Limits on short-range order in an alloy on the Shastry–Sutherland lattice

The infinite Shastry–Sutherland lattice has sites (1,−2), (−2,−1), (2,1), (−1,2), repeated with periods (6,0) and (0,6), with metric R² = x² + y². A fraction θ of the sites hold solute atoms (n = 1), and the rest host atoms (n = 0). Each symmetry class of pairs has a mean P = ⟨nᵢnⱼ⟩ and a Warren–Cowley parameter α = (P − θ²)/(θ − θ²).

class | R² | example | pairs per site
1 | 8 | (4,−1) to (2,1) | 1/2
2 | 10 | (2,1) to (−1,2) | 2
3 | 20 | (−2,−1) to (2,1) | 1
4 | 32 | (1,−2) to (5,2) | 1/2

Bound α₄ from both sides, over all arrangements with (θ, α₁, α₂, α₃) = (1/4, 0, 0.5, 0.25), (1/6, −0.1, 0.1, 0.4), (1/2, −0.2, −0.4, 0.05), (2/5, 0.7, −0.6, 0.6), (1/2, −0.9, 0.05, −0.6), (1/2, −1, 0, −1), (1/3, −0.35, −0.1, 0.5), (1/2, −0.4, 0.05, −0.9) or (1/2, −0.3, −0.35, −0.2).

An inequality that holds in every state of a small cluster can be averaged over all the cluster's symmetry images. That makes it a linear constraint on the moments (θ, P₁, P₂, P₃, P₄) in any configuration, periodic or not. Below, a, b, c, … are the values on a cluster's sites, in order, and brackets give the classes of their pairs. Coexisting domains of periodic structures attain any weighted mean of their moments.

For (1/4, 0, 0.5, 0.25), P = (1 + 3α)/16.
Trivially P₁ ≥ 0, so α₁ ≥ −1/3. Let I be the pure host, with moments (0, 0, 0, 0, 0). Let II be solute atoms only where y ≡ 1, 5 mod 9 (12-site cell), with moments (1/3, 0, 0, 1/6, 1/3). The mixture (1/4) I + (3/4) II attains it.
On the pair a (4,−1), b (2,1) [in class 1], L₁ = ⟨b(1−a)⟩ = θ − P₁ ≥ 0.
P₁ = θ − L₁ ≤ 1/4, so α₁ ≤ 1. Let III be the pure solute, with moments (1, 1, 1, 1, 1). The mixture (3/4) I + (1/4) III attains it.

Now fix α₁ = 0, so that P₁ = 1/16.
Trivially P₂ ≥ 0, so α₂ ≥ −1/3. Let IV be solute atoms only at (4,−7), (−1,−4), (7,−2), (2,1), (−7,2), (−2,5), (8,7), (−5,10), with periods (18,0), (0,18) (36-site cell), with moments (2/9, 0, 0, 0, 2/9). Let V be solute atoms only where x ≡ 1 mod 2 (4-site cell), with moments (1/2, 1/2, 0, 1/2, 1/2). The mixture (1/32) I + (27/32) IV + (1/8) V attains it.
On the triangle a (2,1), b (−1,2), c (1,4) [bc in class 1; ab, ac in 2], the integer N = b+c−a has ⟨N⟩ = θ and ⟨N²⟩ = 3θ + 2P₁ − 4P₂, so N(N−1) ≥ 0 gives L₂ = θ + P₁ − 2P₂ ≥ 0.
P₂ = (θ + P₁ − L₂)/2 ≤ 5/32, so α₂ ≤ 1/2. Let VI be solute atoms only where y ≡ 1 mod 3 (4-site cell), with moments (1/2, 0, 1/4, 0, 0). The mixture (9/16) I + (3/8) VI + (1/16) III attains it.

Now fix α₂ = 0.5, so that P₁ = 1/16 and P₂ = 5/32.
On (1,−2), (2,1), (−1,2) [ab, bc in 2; ac in 3], (a−b+c)(a−b+c−1) ≥ 0 gives L₃ = θ − 2P₂ + P₃ ≥ 0.
P₃ = 2P₂ + L₃ − θ ≥ 1/16, so α₃ ≥ 0. The mixture (9/16) I + (3/8) VI + (1/16) III attains it.
On (−2,−1), (2,1) [in class 3], L₄ = ⟨b(1−a)⟩ = θ − P₃ ≥ 0.
P₃ = θ − L₄ ≤ 1/4, so α₃ ≤ 1. Let VII be solute atoms only where 3x − y ≡ 1, 11 mod 12 (8-site cell), with moments (1/2, 0, 1/4, 1/2, 0). The mixture (9/16) I + (3/8) VII + (1/16) III attains it.

Now fix α₃ = 0.25, so that P₁ = 1/16, P₂ = 5/32 and P₃ = 7/64.
On (1,−2), (2,1), (5,2) [ab, bc in 2; ac in 4], (a−b+c)(a−b+c−1) ≥ 0 gives L₅ = θ − 2P₂ + P₄ ≥ 0.
P₄ = 2P₂ + L₅ − θ ≥ 1/16, so α₄ ≥ 0. The mixture (9/16) I + (9/32) VI + (3/32) VII + (1/16) III attains it.
On (1,−2), (5,2) [in class 4], L₆ = ⟨b(1−a)⟩ = θ − P₄ ≥ 0.
P₄ = θ − L₆ ≤ 1/4, so α₄ ≤ 1. Let VIII be solute atoms only where 4x + 3y ≡ 1, 5, 8, 10, 14, 16, 19, 23 mod 30 (20-site cell), with moments (2/5, 0, 1/5, 1/10, 2/5). The mixture (15/32) I + (15/32) VIII + (1/16) III attains it. These bounds on α₄ span 75% of a lone pair's range, −1/3 to 1.

For (1/6, −0.1, 0.1, 0.4), P = (1 + 5α)/36, so P₁ = 1/72, P₂ = 1/24 and P₃ = 1/12.
Trivially P₄ ≥ 0, so α₄ ≥ −1/5. Let IX be solute atoms only where x − y ≡ 2 mod 3 (4-site cell), with moments (1/4, 0, 0, 0, 0). Let X be solute atoms only where y ≡ 1, 8 mod 9 (12-site cell), with moments (1/3, 1/3, 0, 1/6, 0). Let XI be solute atoms only at (−2,−7), (−4,−5), (−1,−4), (1,−2), (4,−1), (2,1), (−7,2), (−5,4), (10,5), (8,7), (5,8), (7,10), with periods (18,0), (0,18) (36-site cell), with moments (1/3, 1/3, 1/9, 0, 0). The mixture (85/168) I + (37/126) IX + (1/42) X + (1/56) XI + (10/63) VII attains it.
P₄ = θ − L₆ ≤ 1/6, so α₄ ≤ 1. Let XII be solute atoms only where y ≡ 0, 3 mod 4 (8-site cell), with moments (1/2, 0, 1/4, 1/4, 1/2). Let XIII be solute atoms only where 4x + 3y ≡ 1, 2, 4, 5, 8, 10, 13, 14, 16, 17 mod 30 (20-site cell), with moments (1/2, 1/10, 1/5, 1/5, 1/2). The mixture (85/144) I + (1/4) II + (1/12) XII + (5/72) XIII + (1/144) III attains it. These bounds on α₄ span 100% of a lone pair's range, −1/5 to 1.

For (1/2, −0.2, −0.4, 0.05), P = (1 + α)/4, so P₁ = 1/5, P₂ = 3/20 and P₃ = 21/80.
On the sites of L₅, (a+b+c−1)(a+b+c−2) ≥ 0 gives L₇ = 1 − 3θ + 2P₂ + P₄ ≥ 0.
P₄ = 3θ + L₇ − 1 − 2P₂ ≥ 1/5, so α₄ ≥ −1/5. The mixture (19/40) VI + (1/8) VII + (2/5) V attains it.
P₄ = θ − L₆ ≤ 1/2, so α₄ ≤ 1. Let XIV be solute atoms only where x − y ≡ 1, 3 mod 8 (16-site cell), with moments (1/2, 1/4, 1/8, 1/4, 1/2). The mixture (5/8) XIII + (1/5) XIV + (7/40) V attains it. These bounds on α₄ span 60% of a lone pair's range, −1 to 1.

For (2/5, 0.7, −0.6, 0.6), P = (4 + 6α)/25, so P₁ = 41/125, P₂ = 2/125 and P₃ = 38/125.
On the rhombus a (1,−2), b (4,−1), c (2,1), d (5,2) [bc in 1; ab, ac, bd, cd in 2; ad in 4], N = a+b+c+d has ⟨N⟩ = 4θ and ⟨N²⟩ = 4θ + 2P₁ + 8P₂ + 2P₄, so (N−1)(N−2) ≥ 0 gives L₈ = 1 − 4θ + P₁ + 4P₂ + P₄ ≥ 0.
P₄ = 4θ + L₈ − 1 − P₁ − 4P₂ ≥ 26/125, so α₄ ≥ 1/5. Let XV be solute atoms only where x − y ≡ 1, 11 mod 12 (8-site cell), with moments (1/4, 0, 0, 1/4, 0). The mixture (2/125) IX + (18/125) XV + (9/25) X + (8/125) VI + (52/125) V attains it.
P₄ = θ − L₆ ≤ 2/5, so α₄ ≤ 1. Let XVI be solute atoms only where x + y ≡ 1, 5 mod 12 (8-site cell), with moments (1/4, 1/4, 0, 0, 1/4). The mixture (7/125) I + (26/125) XVI + (3/25) II + (2/25) XIII + (67/125) V attains it. These bounds on α₄ span 48% of a lone pair's range, −2/3 to 1. They rule out α₄ = 0.

For (1/2, −0.9, 0.05, −0.6), P = (1 + α)/4, so P₁ = 1/40, P₂ = 21/80 and P₃ = 1/10.
P₄ = 2P₂ + L₅ − θ ≥ 1/40, so α₄ ≥ −9/10. The mixture (1/40) I + (4/5) VI + (3/20) VII + (1/40) III attains it.
On a (1,−2), b (5,2), c (1,4), d (−1,2) [cd in 1; bc, da in 3; ab in 4], one of a = b, b ≠ c, c ≠ d, d ≠ a must fail. Their failure rates obey (2θ − 2P₄) + 2(1 − 2θ + 2P₃) + (1 − 2θ + 2P₁) ≥ 1, or L₉ = 1 − 2θ + P₁ + 2P₃ − P₄ ≥ 0.
P₄ = 1 − 2θ + P₁ + 2P₃ − L₉ ≤ 9/40, so α₄ ≤ −1/10. Let XVII be host atoms only where 4x + 3y ≡ 1, 5, 8, 10, 14, 16, 19, 23 mod 30 (20-site cell), with moments (3/5, 1/5, 2/5, 3/10, 3/5). The mixture (1/8) VIII + (11/20) VI + (1/5) XII + (1/8) XVII attains it. These bounds on α₄ span 40% of a lone pair's range, −1 to 1. They rule out α₄ = 0.

For (1/2, −1, 0, −1), P = (1 + α)/4, so P₁ = 0, P₂ = 1/4 and P₃ = 0.
Trivially P₄ ≥ 0, so α₄ ≥ −1. Pure VI attains it.
P₄ = 1 − 2θ + P₁ + 2P₃ − L₉ ≤ 0, so α₄ ≤ −1. Pure VI attains it. That forces α₄ = −1.

For (1/3, −0.35, −0.1, 0.5), P = (1 + 2α)/9, so P₁ = 1/30, P₂ = 4/45 and P₃ = 2/9.
Trivially P₄ ≥ 0, so α₄ ≥ −1/2. Let XVIII be solute atoms only where y ≡ 1, 8, 10, 11 mod 12 (8-site cell), with moments (1/2, 1/2, 1/4, 1/4, 0). The mixture (1/45) I + (17/45) IX + (11/45) XV + (13/45) VII + (1/15) XVIII attains it.
On a (−1,2), b (1,−2), c (5,2), d (1,4) [da in 1; ab, cd in 3; bc in 4], one of a = b, b = c, c = d, d ≠ a must fail. Their failure rates obey 2(2θ − 2P₃) + (2θ − 2P₄) + (1 − 2θ + 2P₁) ≥ 1, or L₁₀ = 2θ + P₁ − 2P₃ − P₄ ≥ 0.
P₄ = 2θ + P₁ − 2P₃ − L₁₀ ≤ 23/90, so α₄ ≤ 13/20. The mixture (2/15) I + (14/45) XV + (2/15) II + (16/45) XII + (1/15) V attains it. These bounds on α₄ span 77% of a lone pair's range, −1/2 to 1.

For (1/2, −0.4, 0.05, −0.9), P = (1 + α)/4, so P₁ = 3/20, P₂ = 21/80 and P₃ = 1/40.
On a (−1,2), b (1,4), c (5,2), d (1,−2) [ab in 1; bc, da in 3; cd in 4], one of a = b, b ≠ c, c ≠ d, d ≠ a must fail. Their failure rates obey (2θ − 2P₁) + 2(1 − 2θ + 2P₃) + (1 − 2θ + 2P₄) ≥ 1, or L₁₁ = 1 − 2θ − P₁ + 2P₃ + P₄ ≥ 0.
P₄ = 2θ + P₁ + L₁₁ − 1 − 2P₃ ≥ 1/10, so α₄ ≥ −3/5. Let XIX be solute atoms only where 2x + 3y ≡ 1, 2, 4, 5, 8, 11, 13, 14, 20, 23, 31, 34, 40, 41, 43, 46 mod 48 (32-site cell), with moments (1/2, 5/16, 9/32, 1/16, 3/16). Let XX be solute atoms only where x + y ≡ 1 mod 4 (8-site cell), with moments (1/2, 1/2, 1/4, 0, 1/2). The mixture (11/20) VI + (2/5) XIX + (1/20) XX attains it.
P₄ = 1 − 2θ + P₁ + 2P₃ − L₉ ≤ 1/5, so α₄ ≤ −1/5. Let XXI be solute atoms only where 2x + 3y ≡ 1, 2, 5, 8, 11, 13, 16, 19, 22, 23, 28, 31, 34, 38, 41, 44 mod 48 (32-site cell), with moments (1/2, 3/16, 9/32, 1/16, 5/16). The mixture (9/20) VI + (2/5) XXI + (3/20) XX attains it. These bounds on α₄ span 20% of a lone pair's range, −1 to 1. They rule out α₄ = 0.

For (1/2, −0.3, −0.35, −0.2), P = (1 + α)/4, so P₁ = 7/40, P₂ = 13/80 and P₃ = 1/5.
P₄ = 3θ + L₇ − 1 − 2P₂ ≥ 7/40, so α₄ ≥ −3/10. The mixture (3/5) VI + (1/20) VII + (7/20) V attains it.
On a (1,−2), b (−2,−1), c (4,−1), d (2,1), e (−1,2), f (1,4), g (−2,5), add these lines, whose means follow the arrows:
  2g − c − 2f − 4(a + b + d + e) → −17θ
  2ef + cd → 3P₁
  2(ab + ad + be + de) + ac + df → 10P₂
  4bd + 2ae → 6P₃
  −2dg → −2P₄
  bf − cf → 0, in a further class 5, with R² = 34
  af + bc − 2bg → 0, in a further class 6, with R² = 36
Over 2⁷ states the least sum is −6, so L₁₂ = 6 − 17θ + 3P₁ + 10P₂ + 6P₃ − 2P₄ ≥ 0.
P₄ = (6 − 17θ + 3P₁ + 10P₂ + 6P₃ − L₁₂)/2 ≤ 17/40, so α₄ ≤ 7/10. The mixture (3/20) VI + (1/4) XIII + (3/5) XIV attains it. These bounds on α₄ span 50% of a lone pair's range, −1 to 1.

The searches whose results were kept took 0.4 s.